A donor in a prolate valley

The masses along x, y and z are 1, 1 and 5. In effective atomic units H = ½p_x² + ½p_y² + 0.1p_z² − 1/r. Enclose E, the lowest level with L_z = m = 1 and odd parity under z → −z, in the 3D continuum.

Bounds are rounded outwards (lower ones down, upper ones up). Gaps and percentages come from the printed numbers.

Lowering every inverse mass to 0.2 leaves a Coulomb level with n = 3, so E ≥ −1/(2·0.2·3²) ≥ −0.27778. The kinetic energy contains 0.1(p_x² + p_y² + p_z²) and 0.4(p_x² + p_y²). Each can take part of the charge, as a Coulomb problem in 3 and 2 dimensions with n ≥ 3 and 3/2. Shares in the ratio 1.8 : 1.8 give E ≥ −1/7.2 ≥ −0.13889. From above, the trial function r² e^(−λr) with nℓ = 3d has ⟨H⟩ = (23/70)λ² − (1/3)λ, and λ = 0.51 gives E ≤ −0.08453.

To prove E ≥ ε, show that H − ε has no negative eigenvalue. For a share t of the kinetic energy, write H − ε = [t(p² + λ²)/2 − 1/r] + W. The bracket is diagonal in the Sturmians, which are Coulomb functions with the common exponent λ and ⟨1/r⟩ = 1. Its entries are tλn − 1, with n = radial nodes + ℓ + 1, so only the first few are negative. W is a sum of squares ‖Xψ‖². Projecting each Xψ on a few Sturmians can only lower it, and leaves a finite matrix (Bazley–Fox).

Take t = 0.2, λ = 1.05 and ε = −0.11026, so that W = 0.4(p_x² + p_y²) + 0.00001. Drop the last term, which is positive. Let c₁ to c₉ be ψ's coefficients on (nℓ) = 3d, 4d, 5d, 5g, 6d, 6g, 7d, 7g, 7i. The bracket is nonnegative on all others, and on these it gives
  −0.37c₁² − 0.16c₂² + 0.05c₃² + 0.05c₄² + 0.26c₅² + 0.26c₆² + 0.47c₇² + 0.47c₈² + 0.47c₉².
Projected on n ≤ 6, the term in p_x² + p_y² adds
  0.7161(c₁ + 0.3927c₂ − 0.04160c₃ + 0.5225c₄ − 0.08151c₅ + 0.1983c₆ − 0.04076c₇ + 0.07750c₈)²
  + 0.8080(c₂ + 0.4498c₃ − 0.03060c₄ − 0.2076c₅ + 0.5049c₆ − 0.1038c₇ + 0.1974c₈)²
  + 0.8078(c₃ − (√6/36)c₄ + (5√6/46)c₅ − (√15/138)c₆ − (13√6/138)c₇ + 0.4388c₈)²
  + 0.8361(c₄ + (6√10/215)c₆ − 0.09721c₈ + 0.6679c₉)²
  + 0.4696(c₅ − (√10/30)c₆ + (2/3)c₇ − (√55/30)c₈)²
  + 0.2735(c₆ + (√22/11)c₈ − (√770/154)c₉)²
  + 0.2100(c₇)²
  + 0.2100(c₈)²
  + 0.2100(c₉)².
The sum has the diagonal 0.346, 0.758, 1.02, 1.09, 0.826, 0.780, 0.942, 0.958, 1.06. Eliminating c₉ down to c₁ gives the pivots 1.06, 0.952, 0.908, 0.735, 0.719, 0.761, 0.731, 0.372, 0.069. With no negative pivots, E ≥ −0.11026.

Now every square is projected on n ≤ N + 1 and ℓ ≤ max ℓ + 1. The upper bound is Rayleigh–Ritz's on n ≤ N, with its own λ, and both are checked in interval arithmetic.
N | max ℓ | functions | λ | t | lower | upper | gap/binding | seconds, given λ
3 | 2 | 1 | 1.1 | 0.2 | −0.122 | −0.084 | 0.39 | 0.04
4 | 3 | 2 | 0.9 | 0.19 | −0.114 | −0.084 | 0.31 | 0.06
5 | 4 | 4 | 1 | 0.2 | −0.1015 | −0.0954 | 0.062 | 0.05
7 | 6 | 9 | 1 | 0.19 | −0.09862 | −0.09773 | 0.0091 | 0.08
9 | 8 | 16 | 1 | 0.19 | −0.098261 | −0.09810 | 0.0016 | 0.08
12 | 11 | 30 | 1 | 0.19 | −0.0982185 | −0.098199 | 2.0e-4 | 0.09
16 | 12 | 54 | 1.2 | 0.13 | −0.09821178 | −0.0982099 | 1.9e-5 | 0.09
22 | 14 | 98 | 1.2 | 0.13 | −0.098211109 | −0.09821091 | 2.0e-6 | 0.1
30 | 17 | 168 | 1 | 0.19 | −0.098211041 | −0.098211018 | 2.3e-7 | 0.2
The binding energy obeys 0.098211018 ≤ −E ≤ 0.098211041, and relative gaps use its lower end. The earlier lower bounds fall short of the best upper one by 183% (heaviest mass), 41% (split charge) and 12% (the worked projection).

At N = 16 and ε = −0.09821178, W = 0.435(p_x² + p_y²) + 0.035p_z² + 0.00461178. Without the term in p_x² + p_y², the bound is −0.36; without p_z², the bound is −0.111.

Keeping only the lowest angular momenta, at N = 16 and the same λ, with t searched afresh:
max ℓ | its weight in ψ at N = 30 (uncertified) | lower | upper
2 | 0.8283 | −0.117 | −0.084
4 | 0.1499 | −0.1011 | −0.0956
6 | 0.0193 | −0.09855 | −0.09779
8 | 0.0022 | −0.098254 | −0.098153
10 | 2.5e-4 | −0.0982161 | −0.0982035

The best Ritz function's moments (uncertified), with the first trial's in brackets, are ⟨1/r⟩ ≈ 0.196 (0.170), ⟨x² + y²⟩ ≈ 33.1 (30.8), ⟨z²⟩ ≈ 8.90 (23.1), ⟨p_x² + p_y²⟩ ≈ 0.141 (0.149) and ⟨p_z²⟩ ≈ 0.279 (0.111).

Other levels, bounded the same way:
sector | level | lower | upper | level − E ≥ | ≤
m = 0, even in z | 1 | −0.791140 | −0.791084 | −0.692929 | −0.692872
m = 0, odd in z | 1 | −0.293309 | −0.293294 | −0.195098 | −0.195082
m = 1, even in z | 1 | −0.161259 | −0.161257 | −0.063048 | −0.063045

The sector's lowest level of H + gp_z² is concave in g, and its slope is the mean ⟨p_z²⟩. So the chords between lower bounds at ±g and E ≤ −0.098211018 enclose that mean.
g | lower at g | lower at −g | mean ≥ | ≤
0.03 | −0.090909538 | −0.108121640 | 0.243 | 0.331
0.003 | −0.097387515 | −0.099059609 | 0.2745 | 0.2829
0.0003 | −0.098127585 | −0.098294748 | 0.27811 | 0.27910